Levels of the one-dimensional well e^(−x²)/(1 + x²), from integrals of the potential

On the whole line, H = −d²/dx² − g v(x), with v = e^(−x²)/(1 + x²). Write its levels as −κ², with κ₁ > κ₂ > …. Bound κ₁ for g = 0.6, 2, 4.5, 8, 15 and 40, using only integrals of v and its derivatives. Relative errors are in brackets.

Bounds are rounded outwards (lower ones down, upper ones up). Percentages come from the printed numbers.

The Faddeev–Zakharov trace identities say that Σκ = I₁ + m₀, Σκ³ = I₃ − 3m₂, Σκ⁵ = I₅ + 5m₄ and Σκ⁷ = I₇ − 7m₆. The I are the Korteweg–de Vries integrals below, and mₙ = −∫₀^∞ kⁿ ln|t(k)| dk/π, where t is the transmission amplitude. Since |t| ≤ 1, the mₙ are moments of a positive measure, and dropping them gives bounds that alternate in direction.

Here v′ = −2x(2 + x²)e^(−x²)/(1 + x²)² and v″ = 2(−2 + 7x² + 7x⁴ + 2x⁶)e^(−x²)/(1 + x²)³. Over the whole line, and enclosed in interval arithmetic,
∫v ≈ 1.3432934
∫v² ≈ 0.9223042
∫v³ ≈ 0.7441583
∫v⁴ ≈ 0.6403267
∫v′² ≈ 1.601617
∫vv′² ≈ 0.8956734
∫v″² ≈ 9.112718

I₁ = (1/4)∫gv ≈ 0.3358234g
I₃ = (3/16)∫g²v² ≈ 0.1729320g²
I₅ = (5/32)∫(g³v³ − g²v′²/2) ≈ 0.1162747g³ − 0.1251263g²
I₇ = (35/256)∫(g⁴v⁴ − 2g³vv′² + g²v″²/5) ≈ 0.08754467g⁴ − 0.2449107g³ + 0.2491759g²

For g ≤ 4.5 there is exactly one level: I₁ > 0 requires one, a wall at x = 0 removes at most one, and a validated node count finds none on either side of it. So κ₁ lies above I₁ and I₅^(1/5) (if I₅ > 0), and below I₃^(1/3) and I₇^(1/7). Cauchy–Schwarz does better: m₂² ≤ m₀m₄ raises the lower bound, and m₄² ≤ m₂m₆ lowers the upper one. Errors are measured from the middle of the node count's interval.
- g = 0.6: the four integrals are about 0.201494, 0.0622555, −0.0199301 and 0.0481484. So κ₁ is above 0.201 (40%), and below 0.397 (19%) and 0.649 (95%). Cauchy–Schwarz leaves 0.256 (23%) to 0.368 (11%), and node counting gives 0.3323 < κ₁ < 0.3324.
- g = 2: the four integrals are about 0.671647, 0.691728, 0.429692 and 0.438133. So κ₁ is above 0.671 (22%) and 0.844 (2.1%), and below 0.885 (2.6%) and 0.889 (3.1%). Cauchy–Schwarz leaves 0.851 (1.3%) to 0.8666 (0.50%), and node counting gives 0.86230 < κ₁ < 0.86231.
- g = 4.5: the four integrals are about 1.51121, 3.50187, 8.06172 and 18.6271. So κ₁ is above 1.5112 (0.47%) and 1.51804 (0.017%), and below 1.51857 (0.018%) and 1.51863 (0.022%). Cauchy–Schwarz leaves 1.51808 (0.014%) to 1.518321 (0.0015%), and node counting gives 1.518297 < κ₁ < 1.518298.

With any number of levels, κ₁³ ≤ I₃, κ₁⁷ ≤ I₇ and κ₁² ≥ I₅/I₃. If κ₁³ has to exceed I₃/2, then κ₁⁵ + (I₃ − κ₁³)^(5/3) ≥ I₅ is stronger.
- g = 8: the four integrals are about 2.68659, 11.0676, 51.5246 and 249.136. So κ₁ is below 2.229 (1.4%) and 2.19963 (0.018%), and above 2.157 (1.9%) and 2.1976 (0.075%). As I₁ exceeds the best upper bound, there are at least two levels. Node counting gives 2.199238 < κ₁ < 2.199239, and numerically κ ≈ 2.199 and 0.7059, whose cubes make up 99% of I₃.
- g = 15: the four integrals are about 5.03735, 38.9097, 364.274 and 3661.44. So κ₁ is below 3.39 (5.2%) and 3.2292 (0.20%), and above 3.05 (5.4%) and 3.22226 (0.011%). As I₁ exceeds the best upper bound, there are at least two levels. Node counting gives 3.222611 < κ₁ < 3.222613, and numerically κ ≈ 3.2226, 1.7570 and 0.11827, whose cubes make up 99.96% of I₃.
- g = 40: the four integrals are about 13.4329, 276.691, 7241.38 and 208839. So κ₁ is below 6.52 (15%) and 5.76 (1.9%), and above 5.11 (9.6%). As I₁ exceeds twice the best upper bound, there are at least three levels. Node counting gives 5.652 < κ₁ < 5.653, and numerically κ ≈ 5.652, 4.211, 2.716 and 1.099, whose cubes make up 99.96% of I₃.